An electron and a repulsive charge in a hard sphere with an axial octupole and an electric field

In atomic units and without spin, H = ½p² + 1/r + 0.3(2z³ − 3x²z − 3y²z) + z in the continuum ball r < 2, with ψ = 0 at its wall. Enclose E, the lowest level with L_z = 0. Levels are counted within that sector.

Bounds are rounded outwards (lower ones and floors down, upper ones up). Gaps come from the printed numbers.

Split off U = 0.3(2z³ − 3x²z − 3y²z) + z, which is at least −4.8 − 2 = −6.8 in the ball. The rest separates, and local energies bound its first levels:
level | orbital | at least | with U = −6.8
1 | 1s | 2.363 | −4.437
2 | 2p | 3.430 | −3.370
3 | 3d | 4.961 | −1.839
4 | 2s | 6.433 | −0.367
5 | 4f | 6.858 | 0.058
6 | 3p | 8.619 | 1.819
7 | 5g | 9.087 | 2.287
8 | 4d | 11.351 | 4.551

Try f = (2 − r)Y(0, 0), where Y(ℓ, m) are normalized spherical harmonics with Condon–Shortley signs.
  (2z³ − 3x²z − 3y²z)Y(0, 0) = r³[(2√7/7)Y(3, 0)], and ⟨r³⟩ = 10/7.
  zY(0, 0) = r[(√3/3)Y(1, 0)], and ⟨r⟩ = 1.
With ⟨½p²⟩ = 5/4 and ⟨1/r⟩ = 5/4, E ≤ 1.25 + 1.25 ≤ 2.500, and the variance is 2.455. Temple's bound E ≥ ⟨H⟩ − variance/(ρ − ⟨H⟩) needs a floor ρ under level 2 but above ⟨H⟩, and −3.370 is too low.

To raise it, replace U by sU − 6.8(1 − s), so that every level rises with s. A floor ρ for one level then stays valid at larger s. There, each negative root of (H − ρ)v = μ(H − ρ)²v in a basis gives a floor ρ + 1/μ for one of the levels below (Lehmann). With 105 polynomials, and each s chosen beforehand from their Ritz values:
s | floor used | new floors, from level 1 | seconds, given the matrices
0.3 | 4.551 for level 8 | −2.439, −1.372, 0.208, 1.622, 2.137, 3.815, 4.355 | 0.005
0.35 | 4.355 for level 7 | −2.115, −1.046, 0.550, 1.946, 2.488, 4.141 | 0.004
0.55 | 4.141 for level 6 | −0.846, 0.244, 1.916, 3.233, 3.897 | 0.004
0.6 | 3.897 for level 5 | −0.536, 0.564, 2.256, 3.555 | 0.004
0.75 | 3.555 for level 4 | 0.373, 1.522, 3.272 | 0.004
1 | 3.272 for level 3 | 1.819, 3.121 | 0.004
With ρ = 3.121 as the floor for level 2, the single function f gives about 2.5000 − 2.455/0.621, so E ≥ −1.5. Three orthogonal functions, each normalized, do better:
function | row of H | row of H² | coefficient
(2 − r)Y(0, 0) | 2.500, −0.661, 0.617 | 8.71, −9.41, 3.51 | 5
(2 − r)(r − 1)Y(0, 0) | −0.661, 7.000, 0.408 | −9.41, 73.50, 3.98 | 1
r(2 − r)Y(1, 0) | 0.617, 0.408, 3.500 | 3.51, 3.98, 16.32 | −2
That mixture has ⟨H⟩ ≈ 62.918/30 ≈ 2.097, ⟨H²⟩ ≈ 176.31/30 ≈ 5.88 and variance 1.48, so 0.6 ≤ E ≤ 2.1.

Lehmann's lower bound is Temple's for the best mixture. Here it and Ritz's upper bound use polynomials in r, x, y and z that vanish at the wall, and Δ ≈ 1.30 is the distance to level 2.
degree | functions | Lehmann from 3.121 | Ritz | gap/Δ | seconds, given the matrices
1 | 1 | −1.5 | 2.6 | 3.2 | 0.003
2 | 3 | 0.7 | 2.1 | 1.1 | 0.003
3 | 6 | 1.62 | 1.97 | 0.27 | 0.003
4 | 10 | 1.75 | 1.87 | 0.092 | 0.003
5 | 15 | 1.805 | 1.832 | 0.021 | 0.003
7 | 28 | 1.81942 | 1.82036 | 7.2e-4 | 0.003
9 | 45 | 1.819787 | 1.819825 | 2.9e-5 | 0.004
11 | 66 | 1.8198053 | 1.8198114 | 4.7e-6 | 0.005
14 | 105 | 1.819811127 | 1.819811150 | 1.8e-8 | 0.008
The first floor, −3.370, is below E itself.

The best function has ⟨2z³ − 3x²z − 3y²z⟩ ≈ −1.20 (f has 0) and ⟨z⟩ ≈ −0.833 (f has 0), and its largest weights are 0.6220 on Y(0, 0), 0.2850 on Y(1, 0), 0.0644 on Y(2, 0), 0.0232 on Y(3, 0) and 0.0045 on Y(4, 0) (uncertified).

Scaling the applied fields:
factor | steps in s | level 2's floor before | after | lower | upper
0.1 | 1 | 2.750 | 3.425 | 2.35910 | 2.35911
0.3 | 2 | 1.390 | 3.388 | 2.32149 | 2.32150
0.7 | 4 | −1.330 | 3.243 | 2.11424 | 2.11426
1 | 6 | −3.370 | 3.121 | 1.81981 | 1.81982
1.3 | 8 | −5.410 | 3.011 | 1.40244 | 1.40245